How much do the electrons of U²¹⁺ repel?

The uranium ion U²¹⁺ has 71 electrons and a fixed nucleus, with H = Σᵢ(−½∇ᵢ² − 92/rᵢ) + W (continuum, nonrelativistic, atomic units), where W sums 1/rᵢⱼ over 2485 pairs. Bound ⟨W⟩ and ⟨Σ1/rᵢ⟩ in an exact ground state, of energy E.

Bounds are rounded outwards (lower ones down, upper ones up). The gap and percentages come from the printed numbers.

The Hartree–Fock determinant [Xe] 4f¹⁴ 5d³ ⁴F gives E ≤ −25509. So for any number t, a lower bound L on H + tW gives, in the ground state, t⟨W⟩ ≥ L − E ≥ L + 25509. Smearing the 71 electrons to Gaussians of width s lowers their repulsion, and their difference from a screening charge (charges q shaped like exp(−r²/a²)) has a positive Coulomb energy. Dropping that square gives Onsager's inequality W ≥ Σᵢu(rᵢ) − D, with u(r) = maxₛ[Σq erf(r/√(a² + s²))/r − 1/(√(2π)s)] and D = ΣΣqq′/√(π(a² + a′²)). That leaves independent electrons, whose lowest levels we add up. At t = 0, (q, a) = (3.4, 0.022), (13.3, 0.077), (31.7, 0.23), (22.3, 0.52) gives D ≤ 8579.49 (the unrounded sum of self-energies near 210, 916, 1743, 382 and cross terms near 637, 526, 164, 1961, 637, 1403). At a few radii, with one term for each Gaussian and the smeared electron's self-energy last, adding the terms as rounded:

r | best s | u(r) | screened charge 92 − ru
0.01 | 0.012 | 145 + 192 + 155 + 48 − 33 = 507 | 86.9
0.03 | 0.017 | 99 + 182 + 154 + 48 − 23 = 460 | 78.2
0.1 | 0.036 | 34.0 + 120.2 + 144.7 + 47.7 − 11.1 = 335.5 | 58.5
0.3 | 0.084 | 11.3 + 44.3 + 96.9 + 43.1 − 4.7 = 190.9 | 34.7
1 | 0.35 | 3.40 + 13.30 + 31.68 + 21.76 − 1.14 = 69.00 | 23.0

Lower bounds on the filled levels of −½∇² − 92/r + u are 1s² −3740.00, 2s² −668.50, 2p⁶ −649.14, 3s² −183.68, 3p⁶ −173.85, 3d¹⁰ −155.02, 4s² −60.14, 4p⁶ −55.50, 4d¹⁰ −46.71, 4f¹⁴ −34.52, 5s² −25.68, 5p⁶ −23.72, 5d³ −20.17, so E ≥ −17330.35 − 8579.49 ≥ −25910. That gap, 401 or 1.6% of the upper bound's size, gets divided by t, so t can't be small, while a large t distorts the atom.

The ground state's kinetic energy is |E| (virial theorem), so rescaling it gives the sharper 2|E| − t⟨W⟩ ≤ 2√(|E||L|). As |E| − √(|E||L|) grows with |E| here, 25509 may stand for |E|. The table shows both versions.

t | L | ⟨W⟩, plain | ⟨W⟩, rescaled
−1 | −35719 | ≤ 10210 | ≤ 9353
−0.95 | −35148 | ≤ 10147 | ≤ 9335
−0.7 | −32417 | ≤ 9869 | ≤ 9279
−0.5 | −30383 | ≤ 9748 | ≤ 9323
−0.3 | −28486 | ≤ 9924 | ≤ 9650
−0.2 | −27590 | ≤ 10405 | ≤ 10202
−0.1 | −26732 | ≤ 12230 | ≤ 12087
0.07 | −25358 | ≥ 2157 | ≥ 2160
0.15 | −24752 | ≥ 5046 | ≥ 5084
0.2 | −24387 | ≥ 5610 | ≥ 5673
0.3 | −23692 | ≥ 6056 | ≥ 6168
0.5 | −22487 | ≥ 6044 | ≥ 6234
0.7 | −21547 | ≥ 5660 | ≥ 5898

At t = −0.7, with u and D multiplied by 0.3, (q, a) = (2.6, 0.019), (10.9, 0.061), (35.5, 0.17), (21.8, 0.35) gives 0.3D ≤ 3337.92 (the unrounded sum of self-energies near 42.6, 233, 887, 163 and cross terms near 150, 183, 54.7, 725, 226, 673) and, per electron, the lower bounds 1s² −4059.92, 2s² −920.07, 2p⁶ −913.32, 3s² −368.15, 3p⁶ −364.24, 3d¹⁰ −356.85, 4s² −191.54, 4p⁶ −189.30, 4d¹⁰ −185.08, 4f¹⁴ −179.32, 5s² −116.97, 5p⁶ −115.70, 5d³ −113.36, so H + tW ≥ −29078.52 − 3337.92 ≥ −32417. Hence ⟨W⟩ ≤ 2(25509 − √(25509 × 32417))/(−0.7) ≤ 9279.

At t = 0.5, with u and D multiplied by 1.5, (q, a) = (4.4, 0.026), (16.7, 0.099), (27.2, 0.33), (14.7, 1.1) gives 1.5D ≤ 8714.06 (the unrounded sum of self-energies near 446, 1686, 1342, 118 and cross terms near 1215, 612, 99.5, 2232, 376, 589) and, per electron, the lower bounds 1s² −3607.35, 2s² −574.64, 2p⁶ −548.20, 3s² −126.10, 3p⁶ −113.89, 3d¹⁰ −90.55, 4s² −23.98, 4p⁶ −19.19, 4d¹⁰ −10.53, 5s² −2.18, 5p⁶ −0.83, 17 at the edge of the continuum −0.01, so H + tW ≥ −13772.13 − 8714.06 ≥ −22487. Hence ⟨W⟩ ≥ 2(25509 − √(25509 × 22487))/0.5 ≥ 6234.

So 6234 ≤ ⟨W⟩ ≤ 9279, around the determinant's 8277. The width is 37% of that value and 7.6 times the energy gap, and rescaling removed 18% of the plain interval. The virial theorem also gives 92⟨Σ1/rᵢ⟩ = ⟨W⟩ + 2|E|, so ⟨Σ1/rᵢ⟩ is between (6234 + 51018)/92 ≥ 622 and (9279 + 51820)/92 ≤ 665. The determinant has 2 × 91.4 + 2 × 21.7 + 6 × 21.7 + 2 × 8.6 + 6 × 8.5 + 10 × 8.5 + 2 × 3.9 + 6 × 3.8 + 10 × 3.7 + 14 × 3.4 + 2 × 1.9 + 6 × 1.8 + 3 × 1.7 ≈ 645, subshell by subshell. The ratio of repulsion to nuclear attraction, ⟨W⟩/(⟨W⟩ + 2|E|), lies between 0.107 and 0.154.